Ising network of seven spins with a staggered mode

With Pauli matrices X, Y, Z, and no cut-off on the quanta, whose energy is the unit,
H = h + a†a + gV(a + a†), g = 0.2,
h = X₁ + X₂ + X₃ + X₄ + X₅ + X₆ + X₇ − 0.25(Z₁Z₂ + Z₂Z₃ + Z₂Z₆ + Z₃Z₄ + Z₄Z₅ + Z₅Z₆ + Z₆Z₇),
V = Z₁ − Z₂ + Z₃ − Z₄ − Z₅ + Z₆ − Z₇.
Enclose the lowest energy E.

Bounds are rounded outwards (lower ones down, upper ones up). Gaps come from the printed numbers.

h has the lowest level −7.1103. With |A|² = A†A, dropping |a + gV|² leaves h − 0.04V² ≥ −7.375, where
V² = 7 − 2(Z₁Z₂ − Z₁Z₃ + Z₁Z₄ + Z₁Z₅ − Z₁Z₆ + Z₁Z₇ + Z₂Z₃ − Z₂Z₄ − Z₂Z₅ + Z₂Z₆ − Z₂Z₇ + Z₃Z₄ + Z₃Z₅ − Z₃Z₆ + Z₃Z₇ − Z₄Z₅ + Z₄Z₆ − Z₄Z₇ + Z₅Z₆ − Z₅Z₇ + Z₆Z₇).
The bound ignores the commutators
C = [h, V] = −2i(Y₁ − Y₂ + Y₃ − Y₄ − Y₅ + Y₆ − Y₇),
D = [V, C] = −4(X₁ + X₂ + X₃ + X₄ + X₅ + X₆ + X₇),
C†C = 28 − 8(Y₁Y₂ − Y₁Y₃ + Y₁Y₄ + Y₁Y₅ − Y₁Y₆ + Y₁Y₇ + Y₂Y₃ − Y₂Y₄ − Y₂Y₅ + Y₂Y₆ − Y₂Y₇ + Y₃Y₄ + Y₃Y₅ − Y₃Y₆ + Y₃Y₇ − Y₄Y₅ + Y₄Y₆ − Y₄Y₇ + Y₅Y₆ − Y₅Y₇ + Y₆Y₇).

Eigenstates have ⟨[H, Va]⟩ = ⟨(C − V)a − gV²⟩ = 0. Adding cg times this and its adjoint turns the square into |a + g(1 − c)V − gcC|², and leaves h − g²[(1 + c²)V² − c(1 − c)D + c²C†C]. Its lowest level, a lower bound on E for any c, is at least −7.289 at c = 0.1, −7.265 at 0.15, −7.253 at 0.2, −7.254 at 0.25 and −7.267 at 0.3 (near the best of eleven values tried, 50 ms in all). For c = 0.2 the operator is
h − 0.0416V² + 0.0064D − 0.0016C†C = −0.336 + 0.9744(X₁ + X₂ + X₃ + X₄ + X₅ + X₆ + X₇) + 0.0128(Y₁Y₂ − Y₁Y₃ + Y₁Y₄ + Y₁Y₅ − Y₁Y₆ + Y₁Y₇ + Y₂Y₃ − Y₂Y₄ − Y₂Y₅ + Y₂Y₆ − Y₂Y₇ + Y₃Y₄ + Y₃Y₅ − Y₃Y₆ + Y₃Y₇ − Y₄Y₅ + Y₄Y₆ − Y₄Y₇ + Y₅Y₆ − Y₅Y₇ + Y₆Y₇) − 0.1668(Z₁Z₂ + Z₂Z₃ + Z₂Z₆ + Z₃Z₄ + Z₅Z₆ + Z₆Z₇) − 0.0832(Z₁Z₃ − Z₁Z₄ − Z₁Z₅ + Z₁Z₆ − Z₁Z₇ + Z₂Z₄ + Z₂Z₅ + Z₂Z₇ − Z₃Z₅ + Z₃Z₆ − Z₃Z₇ − Z₄Z₆ + Z₄Z₇ + Z₅Z₇) − 0.3332Z₄Z₅.

The adiabatic bound works with the coordinate q = (a + a†)/2 instead. The zero-point energy of an oscillator of frequency κ gives a†a ≥ (1 − κ²)q² − (1 − κ)/2, and what is left can be minimized at each q. The lowest level of h + 0.4qV is concave in q, so it lies above its chords, and its slope is at most 2.8 in size. At q = 0, ±0.2, …, ±1.6 it is at least −7.111, −7.128, −7.178, −7.261, −7.376, −7.522, −7.697, −7.9, −8.129. With κ = 0.65 the worst piece is −7.111 − 0.085q + 0.5775q² − 0.175, at q ≈ 0.074, so E ≥ −7.290. A finer and wider grid gives −7.236 at κ = 0.75, and a coherent state at q = 0 gives E ≤ −7.110.

Ritz gives −7.183 with 1 quantum, −7.1920 with 2 and −7.193491 with 4. From below, E ≥ x if every 128×128 pivot Fₙ = h + n − x − (n + 1)g²VFₙ₊₁⁻¹V is positive, where a completed square shows Fₙ ≥ n/2 for large n. With that and Ritz at 19 quanta, E is in [−7.1935113, −7.1935112] (0.4 s). Relative to the shift from h's level (≈ 0.0832) the gaps are 218% (square), 72% (commutator) and 51% (adiabatic).

uncertified means | h | V² | D | C†C
lowest level at c = 0 | −7.08 | 7.41 | 27.61 | 26.36
at c = 0.2 | −7.09 | 7.21 | 27.60 | 27.10
Ritz state, with ⟨a†a⟩ ≈ 0.039 | −7.04 | 6.71 | 27.35 | 31.94

As g varies, with the lower bounds on the left:
g | square | commutator (c) | adiabatic (κ) | E | coherent state
0.05 | −7.126 | −7.119 (0.2) | −7.118 (0.985) | [−7.115, −7.114] | −7.110
0.1 | −7.172 | −7.143 (0.2) | −7.141 (0.94) | [−7.130, −7.129] | −7.110
0.15 | −7.252 | −7.185 (0.2) | −7.182 (0.88) | [−7.155, −7.154] | −7.110
0.2 | −7.375 | −7.253 (0.2) | −7.236 (0.75) | [−7.194, −7.193] | −7.110
0.3 | −7.828 | −7.531 (0.25) | −7.462 (0.35) | [−7.360, −7.359] | −7.110
0.4 | −9.086 | −8.833 (0.15) | −8.979 (0.05) | [−8.574, −8.573] | −8.487